Testing the textbook uncertainty estimate for a Coulomb-plus-linear potential in two dimensions

(a) A particle in two dimensions has H = −∇² + V with V = 2r − 1/r (ħ²/2m = 1). E₀ is its lowest energy with angular momentum ℓ = 1. The kinetic energy here is at least 4/⟨r²⟩. Let C be the minimum over s > 0 of F = 4/s² + V(s). Prove or refute the claim E₀ ≥ C.
(b) As in (a), with V = 2r − 4/r.
(c) As in (a), with V = 2r − 6/r.

Bounds, including those on C, are rounded outwards (lower ones down, upper ones up). Gaps and percentages come from the rounded numbers as printed.

(a) Writing ψ = re^(iθ)f(r) makes f a radial function in 4 dimensions, with ∇²f = f″ + 3f′/r and weight r³.

Jensen's inequality would settle it if V were convex in r², but 2r and −1/r are concave in it. Here F = 2s − 1/s + 4/s², and
  s²(F − 41/10) = 2s³ − 41s²/10 − s + 4 = (s − 3/2)²(2s + 3/2) + (2/5)(s − 5/4)² ≥ 0
while F(3/2) = 3 − 2/3 + 16/9 = 37/9 < 4.112. So C is at most that, and at least 41/10 = 4.1.

The state f = e^(−a²r²/2) has ⟨rⁿ⁺²⟩/⟨rⁿ⟩ = (n + 4)/(2a²) and ⟨r⟩ = 3√π/(4a), and kinetic energy 2a². So ⟨H⟩ = 2a² + 3√π/(2a) − √π·a/2, which has a minimum near a = 0.953, and a = 1 gives E₀ ≤ 2 + 3√π/2 − √π/2 = 2 + √π < 3.773. That is less than C, so the claim is false.

A valid lower bound. For real W(r), integrating ‖f′ + Wf‖² by parts gives H = A†A + U, with A = d/dr + W and U = V + div W − W², where div W = W′ + 3W/r (it is enough to treat f that vanish near r = 0). As A†A ≥ 0, E₀ ≥ inf U, and a number lies under U if the difference can be written with no negative term. With W = a, U = 2r − a² + (3a − 1)/r, and inf U is largest near a = 1.27. For W = 3/2,
  div W = 9/(2r) and W² = 9/4
  U = 2r − 9/4 + 7/(2r)
  r(U − 3) = 2r² − 21r/4 + 7/2 = 2(r − 21/16)² + 7/128 ≥ 0
so E₀ ≥ 3.

So 3.000 ≤ E₀ ≤ 3.773, a gap of 42% of the kinetic energy (1.83). Numerically (uncertified) E₀ ≈ 3.7279. On the same scale the lower bound misses it by 40%, and the upper by 2.5%. C ≈ 4.1105 lies above the numerical E₀ by 21% of that scale.

(b) Jensen's inequality would settle it if V were convex in r², but 2r and −4/r are concave in it. Here F = 2s − 4/s + 4/s², and
  s²(F − 11/6) = 2s³ − 11s²/6 − 4s + 4 = (s − 7/6)²(2s + 47/18) + (2/9)(s − 17/12)² ≥ 0
while F(5/4) = 5/2 − 16/5 + 64/25 = 93/50 = 1.86. So C is at most that, and at least 11/6 > 1.83.

The state f = e^(−ar) has ⟨rⁿ⁺¹⟩/⟨rⁿ⟩ = (n + 4)/(2a), and kinetic energy a². So ⟨H⟩ = a² + 4/a − 8a/3, which has a minimum near a = 1.89, and a = 2 gives E₀ ≤ 4 + 2 − 16/3 = 2/3 < 0.67. That is less than C, so the claim is false.

A valid lower bound. With W = a, U = 2r − a² + (3a − 4)/r, and inf U is largest near a = 1.80. For W = 5/3,
  div W = 5/r and W² = 25/9
  U = 2r − 25/9 + 1/r
  rU = 2r² − 25r/9 + 1 = 2(r − 25/36)² + 23/648 ≥ 0
so E₀ ≥ 0.

So 0.00 ≤ E₀ ≤ 0.67, a gap of 19% of the kinetic energy (3.50). Numerically (uncertified) E₀ ≈ 0.592. On the same scale the lower bound misses it by 17%, and the upper by 2.2%. C ≈ 1.843 lies above the numerical E₀ by 36% of that scale.

(c) Jensen's inequality would settle it if V were convex in r², but 2r and −6/r are concave in it. Here F = 2s − 6/s + 4/s², and
  s²F = 2s³ − 6s + 4 = (s − 1)²(2s + 4) ≥ 0
while F(1) = 2 − 6 + 4 = 0. So C is exactly that.

The state f = e^(−ar) has ⟨rⁿ⁺¹⟩/⟨rⁿ⟩ = (n + 4)/(2a), and kinetic energy a². So ⟨H⟩ = a² + 4/a − 4a, which has a minimum near a = 2.36, and a = 5/2 gives E₀ ≤ 25/4 + 8/5 − 10 = −43/20 = −2.15. That is less than C, so the claim is false.

A valid lower bound. With W = a, U = 2r − a² + (3a − 6)/r, and inf U is largest near a = 2.29. For W = 7/3,
  div W = 7/r and W² = 49/9
  U = 2r − 49/9 + 1/r
  r(U + 8/3) = 2r² − 25r/9 + 1 = 2(r − 25/36)² + 23/648 ≥ 0
so E₀ ≥ −8/3 > −2.67.

So −2.67 ≤ E₀ ≤ −2.15, a gap of 9.4% of the kinetic energy (5.52). Numerically (uncertified) E₀ ≈ −2.202. On the same scale the lower bound misses it by 8.5%, and the upper by 0.94%. C = 0 lies above the numerical E₀ by 40% of that scale.